A particle in a polyiamond of 34 triangles

·· ·· ·· ·· ·· ▲A ·· ·· ·· ·· ··
·· ·· ·· ▼B ▲C ▼D ▲E ▼F ·· ·· ··
·· ▲G ▼H ▲I ▼J ▲K ▼L ·· ·· ·· ··
·· ·· ▲M ▼N ▲O ▼P ▲Q ▼R ·· ·· ··
▼S ▲T ▼U ▲V ▼W ▲X ▼Y ▲Z ▼a ▲b ▼c
·· ·· ·· ▼d ·· ▼e ▲f ▼g ▲h ·· ··

These equilateral triangles of side 1 are joined along their common edges. Bound the lowest eigenvalue λ₁ of the continuum −∇² with hard walls. How much must be known about the higher levels?

Bounds are rounded outwards (lower ones down, upper ones up), and the tabulated levels μ are rounded down and Ritz values up. Gaps come from the printed bounds.

The area is 17√3/2, so Faber–Krahn gives λ₁ ≥ 1.234. Along the three lattice directions, chord lengths ℓ are at most (6, 5, 4) in W; (6, 5, 3) in Y; (5, 5, 3) in C, J, K and P. Each chord costs at least π²/ℓ², |∇ψ|² is 2/3 of the three squared derivatives' sum, and no triangle, listed or not, has a smaller Σ1/ℓ² than the first, so λ₁ ≥ (2π²/3)(1/36 + 1/25 + 1/16) ≥ 0.8571.

Crouzeix–Raviart functions are linear on each triangle and match only at edge midpoints. Their lowest level μ obeys μu = 16u − 4s, where s sums u over the other edges of an edge's two triangles. By Collatz–Wielandt, the largest s/u for any positive u on the 38 inner edges bounds μ from below:

edge | u | s | s/u ≤
AD | 15 | 29 + 22 = 51 | 3.400
BC | 21 | 29 + 46 = 75 | 3.572
CD | 29 | 15 + 21 + 46 + 22 = 104 | 3.587
CJ | 46 | 21 + 29 + 54 + 58 = 162 | 3.522
DE | 22 | 15 + 29 + 12 + 21 = 77 | 3.500
EF | 12 | 22 + 21 = 43 | 3.584
EL | 21 | 22 + 12 + 41 = 75 | 3.572
GH | 10 | 34 | 3.400
HI | 34 | 10 + 54 + 56 = 120 | 3.530
IJ | 54 | 46 + 34 + 56 + 58 = 194 | 3.593
IN | 56 | 34 + 54 + 43 + 69 = 200 | 3.572
JK | 58 | 46 + 54 + 41 + 67 = 208 | 3.587
KL | 41 | 21 + 58 + 67 = 146 | 3.561
KP | 67 | 58 + 41 + 76 + 64 = 239 | 3.568
MN | 43 | 56 + 27 + 69 = 152 | 3.535
MU | 27 | 43 + 19 + 35 = 97 | 3.593
NO | 69 | 56 + 43 + 76 + 73 = 248 | 3.595
OP | 76 | 67 + 69 + 73 + 64 = 273 | 3.593
OW | 73 | 69 + 76 + 54 + 61 = 260 | 3.562
PQ | 64 | 67 + 76 + 33 + 54 = 230 | 3.594
QR | 33 | 64 + 54 = 118 | 3.576
QY | 54 | 64 + 33 + 54 + 43 = 194 | 3.593
ST | 6 | 19 | 3.167
TU | 19 | 27 + 6 + 35 = 68 | 3.579
UV | 35 | 27 + 19 + 54 + 25 = 125 | 3.572
VW | 54 | 73 + 35 + 25 + 61 = 194 | 3.593
Vd | 25 | 35 + 54 = 89 | 3.560
WX | 61 | 73 + 54 + 54 + 36 = 217 | 3.558
XY | 54 | 54 + 61 + 36 + 43 = 194 | 3.593
Xe | 36 | 61 + 54 + 14 = 129 | 3.584
YZ | 43 | 54 + 54 + 21 + 25 = 154 | 3.582
Za | 21 | 43 + 25 + 7 = 75 | 3.572
Zg | 25 | 43 + 21 + 14 + 11 = 89 | 3.560
ab | 7 | 21 + 2 = 23 | 3.286
bc | 2 | 7 | 3.500
ef | 14 | 36 + 14 = 50 | 3.572
fg | 14 | 25 + 14 + 11 = 50 | 3.572
gh | 11 | 25 + 14 = 39 | 3.546

So μ ≥ 16 − 4×248/69 = 112/69, from NO. Liu's bound 1/λ₁ ≤ 1/μ + (0.1893h)² allows for what such functions miss on triangles of side h. With h = 1 it gives λ₁ ≥ 1.533. From above, take a continuous piecewise linear ψ with these values on the lattice with h = 1/2, where dots lie on the wall:

                         ·
                       ·   ·
             ·   ·   ·   2   ·   ·   ·
               ·   3   5   4   2   ·
         ·   ·   ·   8   8   4   ·
       ·   1   5  11  13   8   ·
     ·   ·   ·  12  18  14   ·   ·   ·
           ·  11  19  20  14   5   ·
 ·   ·   ·   7  15  19  18  11   ·   ·   ·   ·   ·
   ·   1   3   8  12  14  13   8   3   1   0   ·
     ·   ·   ·   4   ·   8   8   5   ·   ·   ·
               ·   ·   ·   4   4   2   ·
                 ·       ·   ·   ·   ·   ·

With Σψ² = 4291 and Σψψ′ = 10863 over neighbouring pairs, λ₁ ≤ 32(12873 − 10863)/(12873 + 10863) ≤ 2.710. On finer meshes, the same two methods give:

h | edges | μ | lower | upper | gap/upper | time
1/2 | 178 | 2.0528 | 2.015 | 2.699 | 25% | 10 ms
1/4 | 764 | 2.208 | 2.197 | 2.461 | 11% | 30 ms
1/8 | 3160 | 2.275 | 2.272 | 2.379 | 4.5% | 70 ms
1/16 | 12848 | 2.303 | 2.302 | 2.347 | 1.9% | 0.8 s (also bounding λ₂ to λ₅)

The finest mesh also proves λ₂ ≥ ρ = 4.11. For a normalized trial state u of energy Λ < ρ and a field σ with div σ = −Λu, let η² = ∫|σ − ∇u|². Lehmann–Goerisch gives 1/λ₁ ≤ 1/Λ + ρη²/(Λ²(ρ − Λ)).

degree | triangles | η² | lower | upper Λ | gap/upper | time
2 | 136 | 0.086 | 2.19 | 2.384 | 8.1% | 20 ms
4 | 136 | 0.0224 | 2.287 | 2.3385 | 2.2% | 30 ms
2 | 336, graded | 0.0111 | 2.308 | 2.3343 | 1.1% | 30 ms
4 | 536, graded | 0.000104 | 2.32447 | 2.324715 | 0.011% | 0.1 s

Keep degree 4 without grading, whose lowest Ritz values are 2.339, 4.159, 5.227 and 7.221. With n states, ρ must bound level n + 1 and exceed the n-th of these.

n | source of ρ | ρ | λ₁ ≥ | gap/2.339
1 | two equal discs (Krahn–Szegő) | 2.46 | 1.95 | 17%
1 | h = 1/2 | 3.62 | 2.276 | 2.7%
1 | h = 1/4 | 3.94 | 2.284 | 2.4%
1 | h = 1/16 | 4.11 | 2.287 | 2.2%
2 | h = 1/16 | 5.18 | 2.298 | 1.8%
4 | h = 1/16 | 7.87 | 2.306 | 1.4%